Replacing the long-range repulsion in a 12-dot piece of the triangular lattice by a short-range lower bound

The dots, with one orbital each, lie on a triangular grid:

 1   2
   3   4       5
 6   7   8   9  10
      11  12

The 20 nearest-neighbour bonds are 1–2–3–4, 6–7–8–9–10, 11–12, 1–3, 2–4, 3–6, 3–7, 4–7, 4–8, 5–9, 5–10, 7–11, 8–11, 8–12 and 9–12. The Hamiltonian is H = −t Σ hᵢⱼ + U Σ nᵢ↑nᵢ↓ + Σ Vᵢⱼnᵢnⱼ, where hᵢⱼ = Σσ (c†ᵢσ cⱼσ + h.c.) hops along a bond. Here t = 1 and U = 4, so energies are in units of t. The last sum has each pair of dots once. At r spacings apart, Vᵢⱼ is 2/r rounded to 0.01.

E₀ is the lowest energy of this finite extended Hubbard model with four electrons. How much of the repulsion can a short-range model keep, while staying below it as an operator?

Bounds are rounded outwards (lower ones down, upper ones up), and the uniform repulsion W is rounded down. Errors come from the printed numbers.

Up to one-body terms the repulsion is ½Σᵢⱼ Vᵢⱼnᵢnⱼ, with Vᵢᵢ = U. Some of its rows are:
dot 1: 4.00, 2.00, 2.00, 1.15, 0.55, 1.15, 1.00, 0.76, 0.58, 0.46, 0.67, 0.55
dot 2: 2.00, 4.00, 2.00, 2.00, 0.76, 1.00, 1.15, 1.00, 0.76, 0.58, 0.76, 0.67
dot 3: 2.00, 2.00, 4.00, 2.00, 0.67, 2.00, 2.00, 1.15, 0.76, 0.55, 1.00, 0.76
dot 4: 1.15, 2.00, 2.00, 4.00, 1.00, 1.15, 2.00, 2.00, 1.15, 0.76, 1.15, 1.00
dot 5: 0.55, 0.76, 0.67, 1.00, 4.00, 0.55, 0.76, 1.15, 2.00, 2.00, 0.76, 1.00
dot 6: 1.15, 1.00, 2.00, 1.15, 0.55, 4.00, 2.00, 1.00, 0.67, 0.50, 1.15, 0.76

Put xᵢ = nᵢ − ρᵢ, with ρ = (0.32, 0.35, 0.49, 0.27, 0.33, 0.2, 0.33, 0.32, 0.43, 0.38, 0.24, 0.34) rounded from the density of H's numerical ground state and adjusted so that Σxᵢ = 0; all eigenvalues below are on such neutral vectors. If V − W is positive semidefinite on them, dropping ½x·(V − W)x can only lower the energy. This is Onsager's argument, and it leaves the repulsion W and a one-body potential. The simpler model's ground state, tried in the full H, also gives an upper bound. A uniform on-site W can be as large as V's least eigenvalue, 1.241, whose charge pattern is (0.19, −0.24, −0.26, 0.50, −0.12, 0.07, −0.04, −0.55, 0.42, −0.13, 0.26, −0.10). With W = 1.24, the dropped term's mean in H's numerical ground state is spread over V's eigenvectors as follows.

eigenvalue v | ⟨x²⟩ along it | ½(v − 1.24)⟨x²⟩
1.241 | 0.3293 | 0.0002
1.317 | 0.3326 | 0.013
1.477 | 0.3409 | 0.040
1.645 | 0.3565 | 0.072
1.929 | 0.3182 | 0.110
2.018 | 0.3319 | 0.129
2.287 | 0.2946 | 0.154
3.136 | 0.2401 | 0.228
3.485 | 0.2160 | 0.242
5.053 | 0.1577 | 0.301
7.106 | 0.0657 | 0.193

A small semidefinite program then chooses, for each of three ranges, a W that is positive semidefinite on neutral vectors and makes that mean nearly least, and V − W ⪰ 0 is checked exactly after rounding. The longest-ranged W is not shown. The table has each entry where some W isn't 0.

dot or pair | V | W on-site | W up to one bond
1 | 4.00 | 1.54 | 2.85
2 | 4.00 | 1.81 | 2.77
3 | 4.00 | 1.39 | 2.72
4 | 4.00 | 0.66 | 2.37
5 | 4.00 | 1.85 | 2.99
6 | 4.00 | 2.01 | 2.44
7 | 4.00 | 1.15 | 2.41
8 | 4.00 | 1.16 | 2.17
9 | 4.00 | 1.21 | 2.55
10 | 4.00 | 1.93 | 3.07
11 | 4.00 | 1.23 | 2.43
12 | 4.00 | 1.46 | 2.26
1–2 | 2.00 | 0 | 0.94
1–3 | 2.00 | 0 | 0.93
2–3 | 2.00 | 0 | 0.85
2–4 | 2.00 | 0 | 0.69
3–4 | 2.00 | 0 | 0.67
3–6 | 2.00 | 0 | 0.81
3–7 | 2.00 | 0 | 0.70
4–7 | 2.00 | 0 | 0.58
4–8 | 2.00 | 0 | 0.54
5–9 | 2.00 | 0 | 0.87
5–10 | 2.00 | 0 | 1.15
6–7 | 2.00 | 0 | 0.76
7–8 | 2.00 | 0 | 0.55
7–11 | 2.00 | 0 | 0.61
8–9 | 2.00 | 0 | 0.52
8–11 | 2.00 | 0 | 0.48
8–12 | 2.00 | 0 | 0.52
9–10 | 2.00 | 0 | 0.95
9–12 | 2.00 | 0 | 0.58
11–12 | 2.00 | 0 | 0.63

Each interacting model's energy is certified by Cholesky factorization in every spin sector, in about 2.6 s. The best determinant found, which breaks spin symmetry with |n↑ − n↓| up to 0.30, gives −4.961, which is 0.288 above the last row's upper bound. Errors are measured from that bound, as shares of this correlation energy.

W | largest eigenvalue of V − W | dropped term's mean in H's state | Σ⟨nᵢ↑nᵢ↓⟩ in the simpler model | E₀ ≥ | E₀ ≤ | lower bound's error
none (Hartree) | 7.11 | 3.332 | 0.34 | −8.855 | −4.852 | 1252%
uniform on-site | 5.87 | 1.482 | 0.26 | −6.859 | −5.085 | 559%
on-site | 5.57 | 1.188 | 0.25 | −6.558 | −5.094 | 455%
up to one bond | 2.38 | 0.332 | 0.20 | −5.592 | −5.238 | 119%
up to two bonds | 0.47 | 0.105 | 0.20 | −5.356 | −5.248 | 37%
all of V | 0.00 | 0.000 | 0.19 | −5.250 | −5.249 | –

Cutting V off in the fluctuations x, while keeping the one-body potential, isn't safe. Taking U alone or U and the bonds' Vᵢⱼ as W leaves least eigenvalues of −2.76 and −2.96 in V − W, and gives energies of about −2.724 and −4.978, both above E₀.